The order of the low levels of CH⁵⁺ at R = 2 bohr

Two electrons move in the continuum around fixed nuclei: C and H are a distance R apart, where R = 2. In atomic units Ĥ = h₁ + h₂ + 1/r₁₂, with h = −∇²/2 − 6/r_C − 1/r_H. Energies omit the nuclear repulsion, 6/2 = 3. The point group is C∞v, of whose rotations about the z axis only multiples of 45° are used to sort the states. Levels are numbered 1¹Σ⁺, 2¹Σ⁺, … in each sector. How much of their order can be proved?

Bounds are rounded outwards (lower ones down, upper ones up). Gaps come from the printed numbers.

The states of h below −1.24 are counted by the eigenvalues above 1 of its Birman–Schwinger kernel. Expanding that in 1300 Sturmians, with a bound on the rest, shows that eigenvalue number 31 is at most 0.939, so there are only 30: 10×σ + 6×π + 3×δ + φ. Gaussian orbitals |i⟩ approximate those, and 5×σ + 3×π + δ more allow for correlation. Bounds on their residuals prove h ≥ Σ eᵢ|i⟩⟨i| − 1.24(1 − P), where P projects on all 43. These are the main ones used below, with their radius about the centre of charge, their mean inverse distance from each kind of centre (which shows where they sit) and their e:

orbital | √⟨r²⟩ | ⟨1/r_C⟩ | ⟨1/r_H⟩ | e
1σ | 0.406 | 6.00 | 0.50 | −18.501
2σ | 0.896 | 1.46 | 0.69 | −5.165
1π | 0.945 | 1.50 | 0.49 | −4.983
3σ | 1.17 | 1.51 | 0.40 | −4.896
4σ | 1.8 | 0.70 | 1.33 | −3.088
2π | 1.8 | 0.69 | 0.60 | −2.563
5σ | 2.0 | 0.68 | 0.45 | −2.429
1δ | 1.8 | 0.69 | 0.42 | −2.413
3π | 2.2 | 0.69 | 0.34 | −2.338
6σ | 2.4 | 0.69 | 0.29 | −2.284

Without repulsion a configuration has its bare energy, the sum of its e. A state with an electron outside P is only known to lie above −18.501 − 1.24 = −19.741, a ceiling on every bound from these orbitals. Bazley's projection restores part of the repulsion: by Cauchy–Schwarz, 1/r₁₂ is at least the operator that is (Q r₁₂ Q)⁻¹ on a set Q of configurations and 0 elsewhere, so that replacement lowers every level. Here Q holds all 1849 products, and the true Ĥ in the same space gives upper bounds (8.8 s). Each gap is relative to the level's distance below the one-electron ion at −18.500.

level | leading configuration (uncertified) | its bare energy | lower | upper | gap
1¹Σ⁺ | (1σ)² 99% | −18.501 − 18.501 = −37.002 | −33.635 | −33.398 | 1.6%
1³Σ⁺ | 1σ 2σ 89% | −18.501 − 5.165 = −23.666 | −22.542 | −22.532 | 0.25%
2¹Σ⁺ | 1σ 2σ 91% | −18.501 − 5.165 = −23.666 | −22.407 | −22.372 | 0.90%
1³Π | 1σ 1π 97% | −18.501 − 4.983 = −23.484 | −22.211 | −22.197 | 0.38%
2³Σ⁺ | 1σ 3σ 90% | −18.501 − 4.896 = −23.397 | −22.207 | −22.194 | 0.35%
1¹Π | 1σ 1π 95% | −18.501 − 4.983 = −23.484 | −22.099 | −22.065 | 0.95%
3¹Σ⁺ | 1σ 3σ 92% | −18.501 − 4.896 = −23.397 | −22.074 | −22.036 | 1.1%
3³Σ⁺ | 1σ 4σ 95% | −18.501 − 3.088 = −21.589 | −20.958 | −20.941 | 0.70%
4¹Σ⁺ | 1σ 4σ 92% | −18.501 − 3.088 = −21.589 | −20.921 | −20.894 | 1.1%
2³Π | 1σ 2π 94% | −18.501 − 2.563 = −21.064 | −20.443 | −20.425 | 0.94%
2¹Π | 1σ 2π 93% | −18.501 − 2.563 = −21.064 | −20.431 | −20.410 | 1.1%
4³Σ⁺ | 1σ 5σ 91% | −18.501 − 2.429 = −20.930 | −20.350 | −20.334 | 0.87%
5¹Σ⁺ | 1σ 5σ 91% | −18.501 − 2.429 = −20.930 | −20.327 | −20.304 | 1.3%
1³Δ | 1σ 1δ 95% | −18.501 − 2.413 = −20.914 | −20.289 | −20.269 | 1.1%
1¹Δ | 1σ 1δ 95% | −18.501 − 2.413 = −20.914 | −20.288 | −20.268 | 1.1%
3³Π | 1σ 3π 93% | −18.501 − 2.338 = −20.839 | −20.234 | −20.218 | 0.93%
3¹Π | 1σ 3π 89% | −18.501 − 2.338 = −20.839 | −20.211 | −20.188 | 1.4%
5³Σ⁺ | 1σ 6σ 90% | −18.501 − 2.284 = −20.785 | −20.208 | −20.193 | 0.89%

The same calculation puts every other level at −20.175 or above, so exactly 5·1 + 4·2 + 5·3 + 4·6 = 52 states lie lower, counting each level's spin and spatial degeneracy. The proved order is 1¹Σ⁺ < 1³Σ⁺ < 2¹Σ⁺ < {1³Π, 2³Σ⁺} < {1¹Π, 3¹Σ⁺} < 3³Σ⁺ < 4¹Σ⁺ < {2³Π, 2¹Π} < 4³Σ⁺ < 5¹Σ⁺ < {1³Δ, 1¹Δ} < 3³Π < {3¹Π, 5³Σ⁺}, with overlapping enclosures in braces. Repulsion puts 2³Σ⁺ below 1¹Π, although 1σ 3σ starts 0.087 above 1σ 1π.

Separate Temple–Lehmann bounds with correlated Gaussians narrow 1¹Σ⁺ to [−33.406555, −33.406535], 1³Σ⁺ to [−22.53537, −22.53406], 2¹Σ⁺ to [−22.37556, −22.37490], 1³Π to [−22.199652, −22.198838] and 3¹Σ⁺ to [−22.04050, −22.03976]. That sharpens the order to 1¹Σ⁺ < 1³Σ⁺ < 2¹Σ⁺ < {2³Σ⁺, 1³Π} < 1¹Π < 3¹Σ⁺ < 3³Σ⁺ < 4¹Σ⁺ < {2³Π, 2¹Π} < 4³Σ⁺ < 5¹Σ⁺ < {1³Δ, 1¹Δ} < 3³Π < {3¹Π, 5³Σ⁺}.

Where one configuration makes up at least half of both a triplet and a singlet of the same symmetry, the best of these enclosures test Hund's rule. The means are those of the pure configuration in each spin:

configuration | levels | ⟨r₁₂⟩ | ⟨1/r₁₂⟩ | singlet − triplet | lower level
1σ 2σ | 1³Σ⁺, 2¹Σ⁺ | 0.986, 0.955 | 1.23, 1.45 | [0.15850, 0.16047] | triplet
1σ 1π | 1³Π, 1¹Π | 0.893, 0.848 | 1.36, 1.56 | [0.099838, 0.134652] | triplet
1σ 3σ | 2³Σ⁺, 3¹Σ⁺ | 0.974, 0.946 | 1.23, 1.48 | [0.15350, 0.16724] | triplet
1σ 4σ | 3³Σ⁺, 4¹Σ⁺ | 1.91, 1.90 | 0.652, 0.698 | [0.020, 0.064] | triplet
1σ 2π | 2³Π, 2¹Π | 1.80, 1.80 | 0.673, 0.694 | [−0.006, 0.033] | undecided
1σ 5σ | 4³Σ⁺, 5¹Σ⁺ | 1.93, 1.93 | 0.637, 0.669 | [0.007, 0.046] | triplet
1σ 1δ | 1³Δ, 1¹Δ | 1.71, 1.71 | 0.685, 0.689 | [−0.019, 0.021] | undecided
1σ 3π | 3³Π, 3¹Π | 1.95, 1.94 | 0.655, 0.696 | [0.007, 0.046] | triplet